Ground-state bootstrap of a double well coupled to a harmonic mode

On the whole of ℝ², with ħ = 1, H = ½(p_x² + p_y²) + V and
  V = 0.25(x² − 1)² − x + (y − x/2)².
Bound the ground energy E₀ on both sides.

Bounds, including derived ones, are rounded outwards (lower ones down, upper ones up). Widths, growth factors and percentages come from the printed numbers, and keep two significant digits.

Expanded, V = 0.25x⁴ − 0.25x² − xy + y² − x + 0.25. The partial derivatives of V are
  V_x = x³ − 0.5x − y − 1
  V_y = −x + 2y
Stationarity, ⟨[H, O]⟩ = 0, gives
  O = xp_x: ⟨p_x²⟩ = ⟨x⁴⟩ − 0.5⟨x²⟩ − ⟨xy⟩ − ⟨x⟩
  O = yp_y: ⟨p_y²⟩ = −⟨xy⟩ + 2⟨y²⟩
  O = p_x: ⟨x³⟩ − 0.5⟨x⟩ − ⟨y⟩ − 1 = 0
  O = p_y: −⟨x⟩ + 2⟨y⟩ = 0
So E₀ = ⟨ε⟩, with ε = 0.75x⁴ − 0.5x² − 2xy + 2y² − 1.5x + 0.25.

Every state has ⟨O†O⟩ ≥ 0, and the ground state also has ⟨O†[H, O]⟩ ≥ 0, as O cannot lower its energy. For O = ∂_x + W, with a polynomial W, these are ⟨P⟩ ≥ 0 and ⟨N⟩ ≥ 0, where
  P = xV_x + W² − W_x, N = ½V_xx − 2WV_x + 0.5|∇W|², and likewise in the other variables.

From below:
  O = ∂_x − 1.1 + 0.38x − 0.33y + 0.64x²: P₁ = 1.4096x⁴ + 0.4864x³ − 0.4224x²y − 1.7636x² − 1.2508xy + 0.1089y² − 3.116x + 0.726y + 0.83
  O = ∂_y − 0.26 − 0.64x + 1.4y + 0.15x²: P₂ = 0.0225x⁴ − 0.192x³ + 0.42x²y + 0.3316x² − 2.792xy + 3.96y² + 0.3328x − 0.728y − 1.3324
  ε − 0.497P₁ − 0.491P₂ − 0.01V_x − 0.003V_y = 0.0383813x⁴ − 0.1574688x³ + 0.0037128x²y + 0.2136936x² − 0.0074804xy + 0.0015167y² − 0.1067528x + 0.000626y + 0.5016984
This equals 0.483 + vᵀGv, where the positive pivots of G's Gaussian elimination show that it is a sum of squares:
  v = (y, x², x, 1), G = [0.0015167, 0.0018564, −0.0037402, 0.000313; 0.0018564, 0.0383813, −0.0787344, 0.026; −0.0037402, −0.0787344, 0.1616936, −0.0533764; 0.000313, 0.026, −0.0533764, 0.0186984], pivots ≈ 0.0015, 0.036, 1.8×10⁻⁴, 4.6×10⁻⁴
Hence E₀ ≥ 0.483.

Give weight 1 to x and weight 2 to y and each momentum. Both conditions, for all O up to a total weight, and stationarity, for products of two such O, form a semidefinite program in the moments. Its least and greatest ⟨H⟩ bound E₀, and its duals are checked exactly. The width between the bounds is relative to the zero-point energy, E₀ − min V ≈ 1.68.

constraints | free moments | lower | upper | width | seconds
⟨V⟩ with position moments only | 8 | −1.1823 | none | — | 0.01
weight 2, without ⟨O†[H, O]⟩ ≥ 0 | 6 | 0.484 | none | — | 0.02
weight 2 (6 operators) | 7 | 0.484 | 1.12 | 0.38 | 0.03
weight 3 (10 operators) | 15 | 0.4966 | 0.5079 | 0.0067 | 0.05
weight 4 (20 operators) | 24 | 0.49934649 | 0.4993531 | 3.9×10⁻⁶ | 0.2
weight 5 (30 operators) | 42 | 0.49934714 | 0.49934718 | 2.4×10⁻⁸ | 0.5

Trial states give E₀ ≤ 0.535 (Hartree product) and E₀ ≤ 0.49934716 (44 oscillator states a variable). The bootstrap's upper bound passes the first at weight 3.

With constraints left out at weight 4, each bound's distance from the opposite end of the best interval, [0.49934714, 0.49934716], grows by the factor in brackets:

restriction | lower | upper
⟨O†O⟩ only without momenta | 0.425 (×1.1×10⁵) | 0.61 (×19000)
⟨O†[H, O]⟩ ≥ 0 only to weight 3, stationarity kept | 0.4971 (×3400) | 0.5016 (×380)
⟨O†O⟩ only to weight 3 | 0.499324 (×35) | 0.49993 (×98)
no O of weight 4 acts on x | 0.4966 (×4100) | 0.5017 (×390)
no O of weight 4 acts on y | 0.499256 (×140) | 0.50009 (×120)

The same constraints bound other means. The further columns are uncertified.

mean of | certified at weight 4 | a loose optimum at weight 2, without ⟨O†[H, O]⟩ ≥ 0 | Hartree product state
x | [1.04205, 1.04212] | 1.02 | 1.06
y | [0.52102, 0.52106] | 0.51 | 0.53
x² | [1.39980, 1.39985] | 1.36 | 1.42
y² | [0.65345, 0.65348] | 0.64 | 0.64
xy | [0.61895, 0.61898] | 0.60 | 0.57
x⁴ | [3.25774, 3.25793] | 3.14 | 3.27
p_x² | [0.89684, 0.89692] | 0.84 | 0.93

The variance of y is at least 0.381, so the dipole sum rule makes its polarizability at least 4 × 0.381² ≥ 0.580. A Gaussian with variances 0.26 and 0.35, centred at (1.1, 0.54), gives E₀ ≤ 0.5567, above the best upper bound by 3.4% of the zero-point energy. The harmonic approximation min V + ½Σω, with min V ≈ −1.1823 and ω ≈ 1.295, 2.256, gives 0.5932, which is provably too high.